Choosing N-representability conditions beyond P, Q and G: two N–H σ bonds and one N–O σ bond of hydroxylamine with the three bonds at N each 40° out of plane

Hydroxylamine (H₃NO, SMILES NO), with the three bonds at N each 40° out of plane. Bond lengths in Å: N–O 1.43; N–H3, N–H4 1.02. We keep 6 electrons in 6 localized RHF/6-31G* orbitals, and freeze the other 12. Filled in the mean field: 1 = σ(N–O), 2 = σ(N–H3), 3 = σ(N–H4). Empty: 4 = σ*(N–O), 5 = σ*(N–H3), 6 = σ*(N–H4).

H = Σ h_pq E_pq + ½ Σ (pq|rs)(E_pq E_rs − δ_qr E_ps), where E_pq = a_p†a_q + b_p†b_q, and a and b annihilate up and down electrons. Our bounds are for this finite model, defined by these rounded integrals, with h_pq = h_qp, (pq|rs) = (qp|rs) = (rs|pq) and all others zero. Repulsion integrals under 15 were replaced by their mean field. All energies are in millihartree.
h11 = −3443, h22 = −3473, h33 = −3473, h44 = −2705, h55 = −2412, h66 = −2412, h12 = −224, h13 = −224, h14 = −349, h15 = −46, h16 = −46, h23 = −259, h24 = −90, h25 = −405, h26 = −71, h34 = −90, h35 = −71, h36 = −405, h45 = 34, h46 = 34, h56 = −6
(11|11) = 760, (11|22) = 469, (11|33) = 469, (11|44) = 685, (11|55) = 434, (11|66) = 434, (22|22) = 766, (22|33) = 510, (22|44) = 504, (22|55) = 674, (22|66) = 475, (33|33) = 766, (33|44) = 504, (33|55) = 475, (33|66) = 674, (44|44) = 690, (44|55) = 469, (44|66) = 469, (55|55) = 656, (55|66) = 445, (66|66) = 656
(12|12) = 20, (13|13) = 20, (14|14) = 200, (23|23) = 28, (24|24) = 25, (25|25) = 172, (26|26) = 20, (34|34) = 25, (35|35) = 20, (36|36) = 172, (45|45) = 19, (46|46) = 19, (56|56) = 16
(11|12) = 32, (11|13) = 32, (11|14) = −56, (11|15) = 16, (11|16) = 16, (11|24) = 34, (11|25) = 83, (11|34) = 34, (11|36) = 83, (22|12) = 26, (22|14) = 112, (22|15) = 15, (22|23) = 33, (22|24) = 23, (22|25) = 42, (22|26) = 29, (22|35) = 21, (22|36) = 109, (33|13) = 26, (33|14) = 112, (33|16) = 15, (33|23) = 33, (33|25) = 109, (33|26) = 21, (33|34) = 23, (33|35) = 29, (33|36) = 42, (44|12) = 21, (44|13) = 21, (44|24) = 23, (44|25) = 116, (44|34) = 23, (44|36) = 116, (55|12) = 17, (55|14) = 100, (55|23) = 22, (55|26) = 20, (55|36) = 99, (66|13) = 17, (66|14) = 100, (66|23) = 22, (66|25) = 99, (66|35) = 20
(12|24) = 20, (12|45) = 16, (13|34) = 20, (13|46) = 16, (14|25) = 60, (14|36) = 60, (23|26) = 20, (23|35) = 20, (23|56) = 17, (24|45) = 20, (25|36) = 64, (26|35) = 16, (26|56) = 15, (34|46) = 20, (35|56) = 15

How cheaply can we bound the energy E of the lowest singlet to within 1? The variational 2-RDM (two-electron reduced density matrix) lower bound, or bootstrap, is a semidefinite program. Its unknowns are the one- and two-body moments (expectation values), and it minimizes ⟨H⟩ under conditions that the true state meets. The moments that it finds, the minimizer, need not be those of any state. They can be taken real, and averaged over spin rotations. We start with the sum rules ⟨N⟩ = 6, ⟨E_pq N⟩ = 6⟨E_pq⟩ and ⟨S²⟩ = 0, and with ⟨O†O⟩ ≥ 0 for every O that removes two electrons (the P condition), adds two (Q) or moves one (G). At each step we try further conditions, going on to larger ones, up to a limit, if none gains much. We shortlist them by their results, and from that list keep the cheapest that meets the target, or else the cheapest that gains at least two thirds as much as the best.

For orbital 1, say, α1 = a1†a1, β1 = b1†b1, α1′ = 1 − α1, n1 = E11, m1 = 2 − n1, S1 is its spin, and z1, s1 and d1 project on zero, single and double occupation. A configuration lists the number of electrons in each orbital. The upper bound comes from a truncated configuration-interaction (CI) trial state, here multireference CISD (up to two electrons moved from 222000 or 022200), at −12902.39. Its main configurations, with their weights rounded down, are 222000 96.1%, 022200 1.3%, 202020 0.81%, 220002 0.81%, 211011 0.21%, 112110 0.20%. We build several such states with the help of full CI, which is affordable here, and pick one with a small error. Full CI also guides the search, by showing how much is left to gain. Numbers are computed in floating point unless they are called proved. Proved bounds are rounded outwards. Unproved energies and gains can be off by 1 in their last digit, as we round them so that they add up. Working uses the printed numbers, an expectation value given without working uses the unrounded moments, and a 0 may be a small number rounded.

Step 1. P, Q and G give −12906.79, which leaves a gap of 4.40. We show a few of the moments, rounded, in units of 10⁻⁴. We mostly pick ones that differ a lot from the trial state's, or that a test below depends on.
moment | meaning | trial state | minimizer
m1m2 | holes in σ(N–O) times holes in σ(N–H3) | 32 | 117
m1m3 | holes in σ(N–O) times holes in σ(N–H4) | 32 | 117
m2n5 | holes in σ(N–H3) times electrons in σ*(N–H3) | 383 | 458
m3n5 | holes in σ(N–H4) times electrons in σ*(N–H3) | 29 | 90
m3n6 | holes in σ(N–H4) times electrons in σ*(N–H4) | 383 | 458
E52² | a pair from σ(N–H3) to σ*(N–H3) | −1804 | −1967
E23E65 | electrons from σ(N–H4) to σ(N–H3) and from σ*(N–H3) to σ*(N–H4) | −172 | −223
Against the trial state, the minimizer changes the terms of H that move no electrons by +8.3. Among the others, it saves most on moving a pair from σ(N–H3) to σ*(N–H3) (−2.8), then a pair from σ(N–H4) to σ*(N–H4) (−2.8), then two electrons from σ(N–O) and σ(N–H3) to σ*(N–O) and σ*(N–H3) (−1.2).
With K = n4 + n5 + n6 electrons excited, ⟨K(K − 1)⟩/⟨K⟩ would be 1 for double excitations alone. It is 1.04 in the trial state and 1.57 in the minimizer, whose excitations come in larger bunches.

Erdahl's T1 condition is ⟨O†O + OO†⟩ ≥ 0 for any sum O of products of three annihilators. The three-body terms cancel. T2 is like T1, but for products of a creator followed by two annihilators. The negative eigenvalues of the whole T1 matrix, over spin orbitals, add up to −851 in those units, with most weight on products of the orbitals 235 (6%), 236 (6%), 245 (6%) and 346 (6%). Those of T2 add up to −3908, led by 4†14 (3%), 1†25 (3%), 1†36 (3%) and 5†14 (3%).

To find the numbered tests, we scan thousands of simple inequalities at the minimizer, and pick a few that it breaks, favouring short ones with a large estimated gain. For contrast, we sometimes add one that it meets.

(1) This tests the amplitude for moving two electrons from σ(N–H4) and σ*(N–H3) to σ(N–H3) and σ*(N–H4) with the T1 operators u = a2b3a5, v = b2a3a5 and w = a2b2a6, writing (u,v) for ⟨u†v + vu†⟩.
(u,u) = ⟨α2β3α5 + α2′β3′α5′⟩ = ⟨½ n5 + ¼ m2m3 − ¼ m2n5 − ¼ m3n5 − ⅓ S2·S3 + ⅓ S2·S5 − ⅓ S3·S5⟩ = ½(252) + ¼(80) − ¼(458) − ¼(90) − ⅓(−10) + ⅓(−26) − ⅓(9) ≈ 0.7
(v,v) = ⟨β2α3α5 + β2′α3′α5′⟩ = ⟨½ n5 + ¼ m2m3 − ¼ m2n5 − ¼ m3n5 − ⅓ S2·S3 − ⅓ S2·S5 + ⅓ S3·S5⟩ = ½(252) + ¼(80) − ¼(458) − ¼(90) − ⅓(−10) − ⅓(−26) + ⅓(9) = 24
(w,w) = ⟨α2β2α6 + α2′β2′α6′⟩ = ⟨½ n6 + z2 − ½ m2n6⟩ = ½(252) + 109 − ½(90) = 190
(u,v) = ⟨−a2†b3†b2a3⟩ = ⟨⅔ S2·S3⟩ = ⅔(−10) ≈ −6.7
(u,w) = ⟨a6†b2†b3a5⟩ = ⟨⅓ E23E65 + ⅙ E63E25⟩ = ⅓(−223) + ⅙(212) = −39
(v,w) = ⟨−a2†a6†a5a3⟩ = ⟨−⅙ E23E65 + ⅙ E63E25⟩ = −⅙(−223) + ⅙(212) = 72.5
For O = 4u − 3v + 2w, (O,O) = 16(0.7) + 9(24) + 4(190) − 24(−6.7) + 16(−39) − 12(72.5) = −346, which is impossible. The trial state gives 148.

(2) This tests the amplitude for moving two electrons from σ(N–H4) and σ*(N–H3) to σ(N–H3) and σ*(N–H4) with the T2 operators u = E23a6, v = E56a6 and w = E32a6.
(u,u) = ⟨m3 − ½ m2m3 + ½ m2n6 − ½ m3n6 − 2 S2·S3⟩ = 257 − ½(80) + ½(90) − ½(458) − 2(−10) = 53
(v,v) = ⟨½ n5 + d6 − ½ n5n6⟩ = ½(252) + 103 − ½(95) = 181.5
(w,w) = ⟨m2 − ½ m2m3 − ½ m2n6 + ½ m3n6 − 2 S2·S3⟩ = 257 − ½(80) − ½(90) + ½(458) − 2(−10) = 421
(u,v) = ⟨½ E23E65⟩ = ½(−223) = −111.5
(u,w) = ⟨E32²⟩ = 41
(v,w) = ⟨½ E32E65⟩ = ½(−30) = −15
For O = 10u + 6v − w, (O,O) = 100(53) + 36(181.5) + 421 + 120(−111.5) − 20(41) − 12(−15) = −1765, which is impossible. The trial state gives 2068. Mixing in 1765/3833 ≈ 46% of the trial state would repair it, so alone it can close at most that much of the gap.

T2′ extends T2 by letting each of its two squares add its own single annihilators, on any of the same orbitals, to O. Braces limit O to some orbitals. Three sets in braces give the orbitals for each of O's three factors. Doublet or quartet limits O to that spin.
A condition's cost is its number of Lagrange multipliers: one for an equation or inequality, and r(r + 1)/2 for each spin block with r rows, which makes 2034 for P, Q and G. Its least eigenvalue is that of its matrix at the current minimizer, in the moments' units, with a row for each distinct product of operators. Its gain is the rise in the bound when we add it and solve again.
To search for good orbitals for a type of condition, we estimate the gains of many choices, solve with up to three of the most promising, and list the best. Other candidates may just take the orbitals of a numbered test. In all we solve with 24 conditions, and list 12.
condition | cost | least eigenvalue | gain
(2) alone | 1 | – | 0.05
(1) with any coefficients | 6 | −13 | 0.11
T1 on {2}{2,3}{5,6} | 24 | −13 | 0.14
doublet T2 on {2,5}†{3,6}{3,6} | 36 | −9.4 | 0.15
T2′ on {1,4}†{1}{4} | 39 | −0.58 | 0.00
quartet T2 on {1,2,5} | 45 | −8.7 | 0.06
T2′ on {1,4} | 81 | −0.58 | 0.00
T2 on {2,3,5}†{6}{2,3,6} | 141 | −9.3 | 0.16
T1 on {2,4}{1,2,5}{1,4,5} | 181 | −18 | 0.40
T1 on {2,3,5,6} | 220 | −16 | 0.63
T2′ on {1,2,3,6}†{2,5}{2,5} | 361 | −11 | 0.22
doublet T2 on {1,2,4,5}†{2,3}{3,6} | 406 | −15 | 0.21
We keep T1 on {2,3,5,6}, and the gap falls to 3.77.

Step 2.
moment | meaning | trial state | minimizer
m2n4 | holes in σ(N–H3) times electrons in σ*(N–O) | 40 | 144
m2n5 | holes in σ(N–H3) times electrons in σ*(N–H3) | 383 | 440
m3n4 | holes in σ(N–H4) times electrons in σ*(N–O) | 40 | 144
E51² | a pair from σ(N–O) to σ*(N–H3) | 2 | 194
E52² | a pair from σ(N–H3) to σ*(N–H3) | −1804 | −1914
⟨K(K − 1)⟩/⟨K⟩ is 1.52, against 1.04 in the trial state.

The negative eigenvalues of T1 add up to −795, led by 124 (9%), 134 (9%), 245 (6%) and 346 (6%). Those of T2 add up to −3541, led by 4†14 (3%), 5†14 (3%), 6†14 (3%) and 4†25 (3%).

(3) This tests the amplitude for moving a pair from σ(N–O) to σ*(N–O) with the T1 operators u = a2a5b5, v = a2a4b4 and w = a1b1a2.
(u,u) = ⟨α2α5β5 + α2′α5′β5′⟩ = ⟨½ m2 + d5 − ½ m2n5⟩ = ½(253) + 97 − ½(440) = 3.5
(v,v) = ⟨α2α4β4 + α2′α4′β4′⟩ = ⟨½ m2 + d4 − ½ m2n4⟩ = ½(253) + 165 − ½(144) = 219.5
(w,w) = ⟨α1β1α2 + α1′β1′α2′⟩ = ⟨1 − m1 − ½ m2 + z1 + ½ m1m2⟩ = 10000 − 360 − ½(253) + 151 + ½(119) = 9724
(u,v) = ⟨a5†b5†b4a4⟩ = ⟨½ E54²⟩ = ½(35) = 17.5
(u,w) = ⟨a5†b5†b1a1⟩ = ⟨½ E51²⟩ = ½(194) = 97
(v,w) = ⟨a4†b4†b1a1⟩ = ⟨½ E41²⟩ = ½(−2385) = −1192.5
For O = 20u − 7v − w, (O,O) = 400(3.5) + 49(219.5) + 9724 − 280(17.5) − 40(97) + 14(−1192.5) = −3595.5, which is impossible. The trial state gives 3837.

(4) The spin of σ*(N–O) can't pair fully with σ(N–O) and σ*(N–H4) at once. They have spin j ≤ 1, and its product with a spin ½ is at least −(j + 1)/2. So S4·(S1 + S6) ≥ −s4.
⟨s4 + S1·S4 + S4·S6⟩ = 41 + (−29) + (−6) = 6, so it holds. The trial state gives 9.5.

We solve with 26 conditions, and list 12.
condition | cost | least eigenvalue | gain
(3) with any coefficients | 6 | −7.9 | 0.10
T1 on {2}{1,4,5}{1,4,5} | 51 | −9.2 | 0.13
(4) for every choice of orbitals | 60 | – | 0.00
T2′ on {1,2} | 81 | 16 | 0.00
doublet T2 on {1,4}†{4,5}{2,4,5} | 136 | −19 | 0.09
T2′ on {3,6}†{1,4}{1,4} | 139 | −13 | 0.07
T1 on {2,4}{1,2,5}{1,4,5} | 181 | −19 | 0.31
quartet T2 on {1,2,4,5} | 300 | −21 | 0.35
T1 on {1,2,3,4,6} | 875 | −27 | 0.86
T2 on {1,4,6}†{1,3,4}{3,4,6} | 1074 | −29 | 0.31
T1 on {1,2,6}{1,3,5}{4,5,6} | 1099 | −33 | 0.91
T2′ on {1,3,4}†{3,6}{1,3,4,6} | 1110 | −33 | 0.27
We keep T1 on {1,2,3,4,6}, and the gap falls to 2.91.

Step 3.
moment | meaning | trial state | minimizer
m2n4 | holes in σ(N–H3) times electrons in σ*(N–O) | 40 | 150
m2n5 | holes in σ(N–H3) times electrons in σ*(N–H3) | 383 | 437
n4n5 | electrons in σ*(N–O) times electrons in σ*(N–H3) | 29 | 128
E52² | a pair from σ(N–H3) to σ*(N–H3) | −1804 | −1907
E63² | a pair from σ(N–H4) to σ*(N–H4) | −1804 | −1894
⟨K(K − 1)⟩/⟨K⟩ is 1.41, against 1.04 in the trial state.

The negative eigenvalues of T1 add up to −441, led by 245 (11%), 145 (8%), 124 (8%) and 125 (7%). Those of T2 add up to −1997, led by 1†25 (4%), 5†14 (4%), 4†14 (4%) and 4†25 (4%).

(5) This tests the amplitude for moving two electrons from σ(N–H3) and σ*(N–O) to σ(N–O) and σ*(N–H3) with the T1 operators u = a2a4b5, v = a1a5b5, w = b1a2a5 and x = a3a4b6.
(u,u) = ⟨α2α4β5 + α2′α4′β5′⟩ = ⟨½ m2 − ¼ m2n4 − ¼ m2n5 + ¼ n4n5 + ⅓ S2·S4 − ⅓ S2·S5 − ⅓ S4·S5⟩ = 25
(v,v) = ⟨α1α5β5 + α1′α5′β5′⟩ = ⟨½ m1 + d5 − ½ m1n5⟩ = 211
(w,w) = ⟨β1α2α5 + β1′α2′α5′⟩ = ⟨½ n5 + ¼ m1m2 − ¼ m1n5 − ¼ m2n5 − ⅓ S1·S2 − ⅓ S1·S5 + ⅓ S2·S5⟩ = 9
(x,x) = ⟨α3α4β6 + α3′α4′β6′⟩ = ⟨½ m3 − ¼ m3n4 − ¼ m3n6 + ¼ n4n6 + ⅓ S3·S4 − ⅓ S3·S6 − ⅓ S4·S6⟩ = 29
(u,v) = ⟨a1†a5†a4a2⟩ = ⟨⅙ E12E54 − ⅙ E52E14⟩ = −80
(u,w) = ⟨a4†b5†b1a5⟩ = ⟨⅙ E41n5 + ⅓ E51E45⟩ = 4
(u,x) = ⟨a3†b6†b5a2⟩ = ⟨⅓ E32E65 + ⅙ E62E35⟩ = −9
(v,w) = ⟨a1†b5†b1a2⟩ = ⟨−⅙ E52m1 + ⅓ E51E12⟩ = 6
(v,x) = 0
(w,x) = 0
For O = 5u + 2v − 2w + x, (O,O) = 25(25) + 4(211) + 4(9) + 29 + 20(−80) − 20(4) + 10(−9) − 8(6) + 4(0) − 4(0) = −284, which is impossible. The trial state gives 305. So alone it can close at most 284/589 ≈ 48% of the gap.

Three-positivity is ⟨O†O⟩ ≥ 0 for every O with terms of degree one and three, with the three-body moments as new unknowns. Higher moments are chosen to make the least eigenvalue as large as possible, even where kept conditions share them.
We solve with 22 conditions, and list 9.
condition | cost | least eigenvalue | gain
(5) alone | 1 | – | 0.08
T2′ on {1,4,6}†{4}{2,5} | 274 | −24 | 0.11
quartet T2 on {1,2,4,5} | 300 | −21 | 0.30
T2′ on {1,2,5} | 606 | −4.0 | 0.05
doublet T2 on {1,2,3,4}†{2,4}{1,4,5} | 990 | −27 | 0.27
three-positivity on {2,4,5} | 1094 | −5.7 | 0.11
quartet T2 on {1,2,3,4,5} | 1275 | −23 | 0.57
all of T1 | 2695 | −27 | 1.10
quartet T2 on {1,2,3,4,6}†{1,3,4,5,6}{2,3,4,5,6} | 2850 | −23 | 1.00
We keep all of T1, and the gap falls to 1.81.

Step 4. The unit is now 10⁻⁵.
moment | meaning | trial state | minimizer
m2m3 | holes in σ(N–H3) times holes in σ(N–H4) | 251 | 527
m2n6 | holes in σ(N–H3) times electrons in σ*(N–H4) | 285 | 543
n5n6 | electrons in σ*(N–H3) times electrons in σ*(N–H4) | 223 | 468
E52² | a pair from σ(N–H3) to σ*(N–H3) | −18043 | −18771
E63² | a pair from σ(N–H4) to σ*(N–H4) | −18043 | −18771
Against the trial state, the minimizer changes the terms of H that move no electrons by +4.75. Among the others, it saves most on moving a pair from σ(N–H3) to σ*(N–H3) (−1.25), then a pair from σ(N–H4) to σ*(N–H4) (−1.25), then two electrons from σ(N–H3) and σ(N–H4) to σ*(N–H3) and σ*(N–H4) (−1.11).

The negative eigenvalues of T2 add up to −2136, led by 4†14 (7%), 5†25 (5%), 6†36 (5%) and 2†25 (5%).

(6) W = 5 S1·S4 − 3 S3·S4 vanishes unless σ*(N–O) has an unpaired electron. If only orbital 1 has one too, W ≥ −15/4, and if only 3 has, W ≥ −¾. If both have, W is ½ in the quartet and −4 or 3 in the doublets. So W ≥ −4 s4.
⟨4 s4 + 5 S1·S4 − 3 S3·S4⟩ = 4(463) + 5(−327) − 3(45) = 82, so it holds. The trial state gives 142.

We can ask that a few orbitals have a positive reduced density matrix, with only the electron numbers and spins that the other orbitals can complete. Its higher moments are new unknowns, shared with any other condition on those orbitals. A density matrix has a row for each allowed state.
We solve with 17 conditions, and list 10.
condition | cost | least eigenvalue | gain
(6) for every choice of orbitals | 120 | – | 0.00
T2′ on {1,2,3} | 606 | 89 | 0.00
quartet T2 on {1,2,3,5,6} | 1275 | −13 | 0.11
density matrices of {1,2,3,4} and {1,4,5,6} | 1720 | −0.73 | 0.15
quartet T2 on {1,2,3,4,6}†{1,3,4,5,6}{2,3,4,5,6} | 2850 | −22 | 0.17
T2′ on {1,2,3,4} | 2928 | −17 | 0.04
T2′ on {1,2,3,4,6}†{2,6}{2,4,5,6} | 2953 | −8.7 | 0.01
quartet T2 | 4095 | −36 | 0.21
T2′ on {1,2,3,4,6}†{1,2,3}{1,3,4,6} | 7140 | −34 | 0.09
T2 on {1,2,3,4,5,6}†{1,2,3}{1,2,3,4,5,6} | 15831 | −57 | 0.36
We keep T2 on {1,2,3,4,5,6}†{1,2,3}{1,2,3,4,5,6}, and the gap falls to 1.45.

We stop here, as the conditions have grown too costly.

These four additions cost 19621, and fall short of the target. Leaving out each addition in turn would lose 0.00, 0.00, 0.05 and 0.36. For comparison, P, Q and G would leave 1.81 with all of T1 at a cost of 2695, or 0.91 with all of T2′ at a cost of 30201.

For the conditions that we kept, the Lagrange multipliers write H as a constant plus terms with nonnegative expectation values (a sum-of-squares certificate, too long to print). Rounding them and the trial state, checking in exact arithmetic and rounding the result outwards proves −12903.84 ≤ E ≤ −12902.38.
Evaluating the certificate in the trial state shows where the remaining gap is, rounded so as to add up: 0.01 in P, 0.15 in Q, 1.00 in G, 0.03 in all of T1 and 0.26 in T2 on {1,2,3,4,5,6}†{1,2,3}{1,2,3,4,5,6}. The other conditions have under 0.01 each. Full CI gives −12903.20, so 0.81 of the gap is the trial state's own error.